Weighted Anderson clusters for a spin-(1, ½, ½) Heisenberg strip with three sites, one triangle and one square per cell

Each cell n ∈ ℤ has spins aₙ, bₙ and cₙ of lengths 1, ½ and ½ (ħ = 1), and

H = Σₙ [aₙ·bₙ + aₙ·aₙ₊₁ + aₙ·bₙ₊₁ + bₙ·cₙ₊₁ + cₙ·cₙ₊₁ + cₙ·aₙ₊₂].

Bound the ground-state energy per cell, e, by sharing each coupling among its copies in a finite cluster, equally and then optimally.

Gaps come from the printed, rounded bounds.

If the translates of K add up to H, then e is at least K's lowest level. All bounds are verified and rounded outwards. On the consecutive sites c₁, a₂, b₂, c₂, a₃, b₃, c₃ (written c₁…c₃), equal shares give

K = (1/2) (a₂·b₂ + a₃·b₃ + c₁·c₂ + c₂·c₃) + a₂·a₃ + a₂·b₃ + b₂·c₃ + c₁·a₃.

The sectors of K begin at −4.146 for total spin ½ (19 multiplets), −3.291 for 3/2 (24), −1.979 for 5/2 (16), 0.026 for 7/2 (6) and 3 for 9/2 (1). So e ≥ −4.146.

The lowest multiplet has ⟨a₂·b₂⟩ = −0.35 and ⟨a₃·b₃⟩ = 0.43; ⟨c₁·c₂⟩ = −0.24 and ⟨c₂·c₃⟩ = −0.30. To first order, moving part of a positive coupling to a copy with a higher mean raises the level. Optimizing and rounding gives

K = −0.25 a₂·b₂ + 1.25 a₃·b₃ + a₂·a₃ + a₂·b₃ + b₂·c₃ + 0.5 c₁·c₂ + 0.5 c₂·c₃ + c₁·a₃.

The sectors of K begin at −3.820 for total spin ½, −3.495 for 3/2, −2.358 for 5/2, −0.257 for 7/2 and 3 for 9/2. So e ≥ −3.820. This cluster's −3.811 in the table below uses the shares before rounding.

Matrix-product states of bond dimension χ give e ≤ −2.379 (χ = 2), −2.632 (χ = 4), −2.734 (χ = 8), −2.772 (χ = 16), −2.795 (χ = 32) and −2.801 (χ = 48). For 7 of the 14 clusters tried, picked by their results, the table has the lower bound with equal shares, that level's total spin, and the bound with optimized shares. A gap is the distance to −2.801 as a fraction of |e| ≈ 2.801.

cluster | spins | states | equal shares | total spin | gap | optimized | gap | time
c₁…c₃ | 7 | 288 | −4.146 | ½ | 48% | −3.811 | 36% | 0.03 s
a₁…b₃ | 8 | 864 | −3.796 | ½ | 36% | −3.545 | 27% | 0.09 s
c₁…b₄ | 9 | 1728 | −3.594 | 1 | 28% | −3.310 | 18% | 0.2 s
b₁…b₄ | 10 | 3456 | −3.397 | 3/2 | 21% | −3.042 | 8.6% | 0.5 s
c₁…c₄ | 10 | 3456 | −3.353 | 3/2 | 20% | −3.208 | 15% | 0.3 s
a₁…a₄ | 10 | 5184 | −3.491 | 0 | 25% | −3.126 | 12% | 0.3 s
a₁…b₄ | 11 | 10368 | −3.302 | ½ | 18% | −3.015 | 7.6% | 0.9 s

So −3.015 ≤ e ≤ −2.801. The lower bound comes from the row a₁…b₄, by a separate certificate that is not printed.

On a₁…b₄, the rounded shares below, listed from left to right, prove e ≥ −3.019. This cluster's −3.015 in the table above uses the shares before rounding. At the optimum, some state of the lowest level gives all copies of a term one mean. The means are uncertified.

term | copies' means at equal shares | new shares | common mean at the optimum | trial state
aₙ·bₙ | −0.86, −0.14, 0.34, 0.21 | 0.04, 0.15, 0.4, 0.41 | −0.062 | −0.568
aₙ·aₙ₊₁ | −1.41, −0.88, −1.41 | 0.11, 0.44, 0.45 | −1.146 | −1.163
aₙ·bₙ₊₁ | 0.01, −0.87, −0.42 | 0.15, 0.32, 0.53 | −0.427 | 0.222
bₙ·cₙ₊₁ | −0.27, −0.71 | 0.82, 0.18 | −0.451 | −0.410
cₙ·cₙ₊₁ | −0.32, −0.14 | 0.48, 0.52 | −0.277 | −0.272
cₙ·aₙ₊₂ | −0.81, −0.80 | 0.37, 0.63 | −0.651 | −0.611

Periodic rings have the uncertified energies per cell −2.5407 for 3 cells (above [−3.015, −2.801]) and −2.8693 for 4 (inside).

With coupling J on cₙ·aₙ₊₂, the cluster c₁…c₃ has these rounded best shares. The upper bounds use χ ≤ 16.

J | equal-share bound | shares of aₙ·bₙ | cₙ·cₙ₊₁ | e ≥ | e ≤
0.25 | −3.560 | 0, 1 | 0.25, 0.75 | −3.172 | −2.410
0.5 | −3.719 | −0.1, 1.1 | 0.4, 0.6 | −3.369 | −2.506
1.5 | −4.618 | −0.25, 1.25 | 0.5, 0.5 | −4.280 | −3.110
2 | −5.104 | −0.25, 1.25 | 0.75, 0.25 | −4.760 | −3.497